LiHe⁴⁺ at a bond length of 0.8, 4dδ state: a lower bound for an excited state, by cutting at its nodes

An electron moves around two fixed nuclei on the z axis: A, of charge 3, at z = −0.4, and B, of charge 2, at z = 0.4. Its distances are a from A and b from B. In atomic units, without the constant Coulomb energy between A and B,
  H = −∇²/2 + V, with V = −3/a − 2/b.
Use the prolate spheroidal coordinates λ = 5(a + b)/4 and μ = 5(a − b)/4, and let p = λ² − μ², so that λ ≥ 1, −1 ≤ μ ≤ 1 and V = 5μ/(2p) − 25λ/(2p). The eigenfunctions with angular momentum 2 about the axis can be taken to be (x + iy)² times a function of λ times a function of μ. E is the energy of the one with one node in λ and no nodes in μ, named here by its united-atom limit. Numerically, E ≈ −0.757364 (computed). The task is to prove E ≥ −0.759 without a basis set.

With the factor (x + iy)² taken out, 0.32p(H + 0.759) acts as the sum of
  L = −(λ² − 1)∂²/∂λ² − 6λ∂/∂λ + 0.24288λ² − 4λ and
  M = −(1 − μ²)∂²/∂μ² + 6μ∂/∂μ + 0.8μ − 0.24288μ².
Let F be L's eigenvalue with one node, and G be M's with no nodes. If −0.759 is replaced by a higher energy, F + G falls, because p > 0, and it vanishes at E. So the claim is that F + G ≥ 0. Numerically F ≈ 0.0756 and G ≈ −0.0503, so the two lower bounds can afford to lose 0.0253 between them.

To bound an eigenvalue with n nodes, cut the range at any n points. Vanishing there is n conditions, so by the min–max principle the eigenvalue is at least the lowest of the pieces' own lowest eigenvalues, for functions that vanish at the cuts. Nothing is lost if the cuts are at the true nodes. By Barta's inequality, a piece's lowest eigenvalue is at least the infimum of w = Lφ/φ, or Mφ/φ, for any smooth φ that is positive inside it. Take φ to be exp(−S) times a factor that vanishes at the cuts, with separate coefficients in S on each piece. The terms to try are drawn at random from a short list. They are judged by the total over the pieces, since moving the cuts can share out a gain. Optimized values are only computed. The losses come from the printed numbers, as does the final percentage, which is rounded up.

A hydrogen-like 4d orbital with this energy has its radial node at r ≈ 2.43. At that distance from the axis in the midplane, λ = √(1 + 6.25r²), so first cut at λ = 6.2. With only λ in S, some piece has no bound (computed), so include ln(λ) too.
On 1 ≤ λ ≤ 6.2, with φ = (6.2 − λ) exp(−αλ − β ln(λ)),
  w = −β(λ² − 1)/λ² + 6β + (6α − 4)λ + 0.24288λ² − 2β(λ² − 1)/(λ(6.2 − λ)) − 2α(λ² − 1)/(6.2 − λ) + 6λ/(6.2 − λ) − (β/λ + α)²(λ² − 1).
The best choice is α ≈ 0.497 and β ≈ −0.017, for which inf w ≈ 0.28.
On λ ≥ 6.2, with φ = (λ − 6.2) exp(−αλ − β ln(λ)),
  w = −β(λ² − 1)/λ² + 6β + (6α − 4)λ + 0.24288λ² + 2β(λ² − 1)/(λ(λ − 6.2)) + 2α(λ² − 1)/(λ − 6.2) − 6λ/(λ − 6.2) − (β/λ + α)²(λ² − 1).
The best choice is α ≈ 0.4835 and β ≈ 0.0825, for which inf w ≈ −0.42.

μ needs no cut.
On −1 ≤ μ ≤ 1, with φ = exp(−αμ),
  w = −α²(1 − μ²) + (0.8 − 6α)μ − 0.24288μ².
The best choice is α ≈ 0.1333, for which inf w ≈ −0.243.

Round 1. The bounds lose 0.50 on F and 0.19 on G, so work on F. The lowest piece is λ ≥ 6.2. A piece's level rises as it shrinks, so adjust the cut numerically, towards equal bounds. Rounded, the new cut is at λ = 6.352, and inf w on the pieces is 0.0691 and 0.0685.

Round 2. The bounds lose 0.0071 on F and 0.19 on G, so work on G. The best S is about 0.1333μ, for which w is −0.20, −0.07, −0.02, −0.05 and −0.16 at μ = −0.9, −0.5, 0, 0.4 and 0.8. Try another term in S:
  term | inf w
  ln(2 + μ) | −0.0696
  μ⁶ | −0.1203
  μ⁴ | −0.0931
  1/(2 + μ) | −0.0811
Keep ln(2 + μ), so that S = αμ + β ln(2 + μ).

Round 3. The bounds lose 0.0071 on F and 0.019 on G, so work on G. The best S is about 0.0478μ + 0.17 ln(2 + μ), for which w is 0.141, −0.053, −0.060, −0.040 and −0.048 at μ = −0.9, −0.5, 0, 0.4 and 0.8. Try another term in S:
  term | inf w
  ln(1 + μ²) | −0.0649
  μ⁶ | −0.0620
  ln(2 − μ) | −0.0524
  μ² | −0.0507
  1/(2 + μ) | −0.0587
Keep μ², so that S = αμ + β ln(2 + μ) + γμ².

The bounds are now about 0.0685 and −0.0507, whose sum is safely positive. So it is enough to prove F ≥ 0.06 and G ≥ −0.06. On each piece, try subsets of the terms, and keep the fewest that leave room for rounding. Round their coefficients one at a time, optimizing the rest again. With these rounded coefficients, each piece's inequality is one for a polynomial on an interval, and is proved by Bernstein subdivision:
  1 ≤ λ ≤ 6.352: φ = (6.352 − λ) exp(−S) with S = 0.489λ − 0.038 ln(λ) gives w ≥ 0.06
  λ ≥ 6.352: φ = (λ − 6.352) exp(−S) with S = 0.4923λ − 0.05 ln(λ) gives w ≥ 0.06
  −1 ≤ μ ≤ 1: φ = exp(−S) with S = 0.134μ − 0.016μ² gives w ≥ −0.06
Hence F + G ≥ 0, and E ≥ −0.759, which is within 0.22% of the computed E.